A lower bound worked in full for formaldehyde oxide (H₂COO) with its H1–C–O1–O2 dihedral at 80°, (4e, 3o)

The model geometry is planar Cs, with these bond lengths in Å: C–O1 1.26; O1–O2 1.30; C–H1 1.09; C–H2 1.08. Angles: O2–O1–C 121°, H1–C–O1 119°, H2–C–O1 116°. Dihedral: H1–C–O1–O2 0°. From there the two halves turn rigidly about C–O1, until the dihedral H1–C–O1–O2 is 80°. H is the Coulomb Hamiltonian of 4 electrons in the 3 natural orbitals of a singlet CASSCF/cc-pVDZ solution, with 10 inner orbitals kept full.

Orbitals (main atomic weights):
1: mixed; O1 2p 60%, O2 2p 25%
2: mixed; O2 2p 47%, C 2p 46%
3: π*(C–O1, O1–O2); C 2p 46%, O2 2p 42%

With E_pq = Σ_σ a†_pσ a_qσ, and leaving out the constant energy of the nuclei and inner orbitals, H = Σ h_pq E_pq + ½ Σ (pq|rs)(E_pq E_rs − δ_qr E_ps). The integrals below, rounded to whole millihartrees (mEh), define this finite model, whose lower bounds say nothing about the continuum. Those not related to them by permutation symmetry are zero.
h₁₁ = −2065, h₂₂ = −1543, h₃₃ = −1504, h₁₂ = 29, h₁₃ = 3, h₂₃ = 220
(11|11) = 622, (22|22) = 452, (33|33) = 447, (11|22) = 402, (11|33) = 421, (22|33) = 445
(12|12) = 25, (13|13) = 59, (23|23) = 184
(11|12) = 10, (11|13) = −54, (11|23) = −76, (12|13) = −27, (12|22) = −17, (12|23) = 42, (12|33) = −14, (13|22) = 31, (13|23) = −44, (13|33) = 22, (22|23) = −53, (23|33) = −44

Enclose its lowest singlet energy E by a trial state and a certificate short enough to check.

Energy bounds are rounded outwards (lower ones down, upper ones up), and floors on eigenvalues are rounded down. Gaps come from the printed energies.

The determinant Φ with occupations |220⟩ has E₀ = 2h₁₁ + 2h₂₂ + (11|11) + (22|22) + 4(11|22) − 2(12|12) = −4584. These orthogonal functions have its spin:
E₃₂²Φ/2, with coupling to Φ (23|23) = 184, lies −2h₂₂ + 2h₃₃ − (22|22) + (33|33) − 4(11|22) + 4(11|33) + 2(12|12) − 2(13|13) = 81 above it
On Φ and these, H − E₀ has the lower triangle [0; 184, 81]. The coefficients 1, −0.8 give E ≤ −4584 − 242.56/1.64 ≤ −4731.90. Full CI, which is numerically exact, gives E ≤ −4732.884, so the correlation energy E₀ − E is 148.884 mEh.

On 4 electrons, H is a sum over pairs of K = (h + h′)/3 + v, where h and h′ act on the pair's two electrons and v is their repulsion. A singlet has on average 3 singlet and 3 triplet pairs. Each costs at least K's lowest eigenvalue for its spin (the D condition). The normalized pair 11 has 2×(−2065)/3 + 622 = −754.7, and 12 has (−2065 − 1543)/3 + 402 ± 25. Here are K's blocks, as rounded lower triangles, each with a floor on its eigenvalues that was proved by exact elimination.
Singlet 11, 12, 13, 22, 23, 33: [−754.7; 27.8, −775.7; −75.0, −29.7, −709.7; 25.0, −10.4, 59.4, −576.7; −38.2, 74.0, −48.3, 28.8, −386.7; 59.0, −62.2, 32.5, 184.0, 41.5, −555.7] ≥ −856.6
Triplet 12, 13, 23: [−825.7; 24.3, −827.7; 10.0, 39.7, −754.7] ≥ −857.0
So E ≥ −3×856.6 − 3×857.0 = −5140.8, a gap of 274% of the correlation energy.

Holes give the Q condition. The full shell has the Fock elements F₁₁ = −2065 + 622 + 2×402 − 25 + 2×421 − 59 = 119, F₂₂ = −1543 + 452 + 2×402 − 25 + 2×445 − 184 = 394, F₃₃ = −1504 + 447 + 2×421 − 59 + 2×445 − 184 = 432, F₁₂ = 38, F₁₃ = −9 and F₂₃ = −2, and the energy tr(h + F) = −4167. Its 2 holes have −F for h and the same repulsion, and form one singlet pair.
Singlet 11, 12, 13, 22, 23, 33: [384.00; −39.60, −86.00; −63.64, −101.00, −71.00; 25.00, −77.78, 59.40, −336.00; −38.18, 82.00, −96.00, −72.12, −197.00; 59.00, −62.23, 43.84, 184.00, −59.40, −417.00] ≥ −565.89
So E ≥ −4167 − 565.89 = −4732.89, which is exact but for rounding, since any state of one pair is allowed.